A particle in a polyiamond of 33 triangles

·· ·· ▲A ▼B ▲C ▼D ▲E ▼F ··
·· ▲G ▼H ▲I ▼J ▲K ▼L ▲M ▼N
▲O ▼P ▲Q ▼R ▲S ▼T ▲U ▼V ▲W
▼X ▲Y ▼Z ▲a ▼b ▲c ▼d ▲e ··
·· ·· ▲f ▼g ·· ·· ·· ·· ··

These equilateral triangles of side 1 are joined along their common edges. Bound the lowest eigenvalue λ₁ of the continuum −∇² with hard walls. How fast do the bounds converge?

Bounds are rounded outwards (lower ones down, upper ones up), and the tabulated levels μ are rounded down. Gaps and errors come from the printed numbers.

The area is 33√3/4, so Faber–Krahn gives λ₁ ≥ 1.271. Along the three lattice directions, chord lengths ℓ are at most (5, 5, 4) in S and T; (5, 4, 4) in K, R and b; (4, 4, 4) in H, I and J. Each chord costs at least π²/ℓ², |∇ψ|² is 2/3 of the three squared derivatives' sum, and no triangle, listed or not, has a smaller Σ1/ℓ² than the first, so λ₁ ≥ (2π²/3)(1/25 + 1/25 + 1/16) ≥ 0.9376.

Crouzeix–Raviart functions are linear on each triangle and match only at edge midpoints. Their lowest level μ obeys μu = 16u − 4s, where s sums u over the other edges of an edge's two triangles. By Collatz–Wielandt, the largest s/u for any positive u on the 40 inner edges bounds μ from below:

edge | u | s | s/u ≤
AB | 18 | 33 + 32 = 65 | 3.612
AH | 33 | 18 + 36 + 66 = 120 | 3.637
BC | 32 | 18 + 34 + 64 = 116 | 3.625
CD | 34 | 32 + 64 + 29 = 125 | 3.677
CJ | 64 | 32 + 34 + 83 + 86 = 235 | 3.672
DE | 29 | 34 + 22 + 50 = 106 | 3.656
EF | 22 | 29 + 50 = 79 | 3.591
EL | 50 | 29 + 22 + 77 + 55 = 183 | 3.660
GH | 36 | 33 + 32 + 66 = 131 | 3.639
GP | 32 | 36 + 27 + 54 = 117 | 3.657
HI | 66 | 33 + 36 + 83 + 88 = 240 | 3.637
IJ | 83 | 64 + 66 + 88 + 86 = 304 | 3.663
IR | 88 | 66 + 83 + 80 + 93 = 322 | 3.660
JK | 86 | 64 + 83 + 77 + 92 = 316 | 3.675
KL | 77 | 50 + 86 + 92 + 55 = 283 | 3.676
KT | 92 | 86 + 77 + 94 + 81 = 338 | 3.674
LM | 55 | 50 + 77 + 28 + 46 = 201 | 3.655
MN | 28 | 55 + 46 = 101 | 3.608
MV | 46 | 55 + 28 + 57 + 28 = 168 | 3.653
OP | 27 | 32 + 11 + 54 = 97 | 3.593
OX | 11 | 27 + 12 = 39 | 3.546
PQ | 54 | 32 + 27 + 80 + 59 = 198 | 3.667
QR | 80 | 88 + 54 + 59 + 93 = 294 | 3.675
QZ | 59 | 54 + 80 + 33 + 49 = 216 | 3.662
RS | 93 | 88 + 80 + 94 + 79 = 341 | 3.667
ST | 94 | 92 + 93 + 79 + 81 = 345 | 3.671
Sb | 79 | 93 + 94 + 56 + 46 = 289 | 3.659
TU | 81 | 92 + 94 + 57 + 54 = 297 | 3.667
UV | 57 | 46 + 81 + 54 + 28 = 209 | 3.667
Ud | 54 | 81 + 57 + 34 + 24 = 196 | 3.630
VW | 28 | 46 + 57 = 103 | 3.679
XY | 12 | 11 + 33 = 44 | 3.667
YZ | 33 | 59 + 12 + 49 = 120 | 3.637
Za | 49 | 59 + 33 + 56 + 31 = 179 | 3.654
ab | 56 | 79 + 49 + 31 + 46 = 205 | 3.661
ag | 31 | 49 + 56 + 9 = 114 | 3.678
bc | 46 | 79 + 56 + 34 = 169 | 3.674
cd | 34 | 54 + 46 + 24 = 124 | 3.648
de | 24 | 54 + 34 = 88 | 3.667
fg | 9 | 31 | 3.445

So μ ≥ 16 − 4×103/28 = 9/7, from VW. Liu's bound 1/λ₁ ≤ 1/μ + (0.1893h)² allows for what such functions miss on triangles of side h. With h = 1 it gives λ₁ ≥ 1.229. From above, take a continuous piecewise linear ψ with these values on the lattice with h = 1/2, where dots lie on the wall:

             ·   ·   ·   ·   ·   ·   ·
           ·   5   7   7   5   2   ·
         ·   7  12  13  12   8   ·   ·   ·
       ·   8  14  18  17  14   8   3   ·
     ·   7  14  19  20  18  13   6   ·
   ·   5  11  16  19  18  14   8   3   ·
 ·   3   7  12  15  15  13   8   ·   ·   ·
   ·   3   6   8   9   8   6   3   ·
     ·   ·   ·   3   ·   ·   ·   ·   ·
           ·   1   ·
         ·   ·   ·

With Σψ² = 5949 and Σψψ′ = 16119 over neighbouring pairs, λ₁ ≤ 32(17847 − 16119)/(17847 + 16119) ≤ 1.628. On finer meshes, the same two methods give:

h | edges | μ | lower | upper | gap/upper | time
1/2 | 179 | 1.4612 | 1.4423 | 1.6173 | 11% | 20 ms
1/4 | 754 | 1.501205 | 1.49617 | 1.55812 | 4.0% | 40 ms
1/8 | 3092 | 1.51644 | 1.51515 | 1.53830 | 1.5% | 90 ms
1/16 | 12520 | 1.522448 | 1.522123 | 1.531158 | 0.59% | 1.2 s (also bounding λ₂ to λ₅)

Given λ₂ ≥ 3.42 from the last mesh, Lehmann–Goerisch with 2597 quartic functions narrows this to 1.526596 ≤ λ₁ ≤ 1.526632.

Against λ₁ ≈ 1.526614, halving h divides the lower bound's error by 2.77, 2.66 and 2.55 in turn, and the upper bound's by 2.88, 2.70 and 2.57. The widest corners are 300°, where ψ grows as r^(3/5), so the factor should tend to 2^(6/5) = 2.30 rather than 4.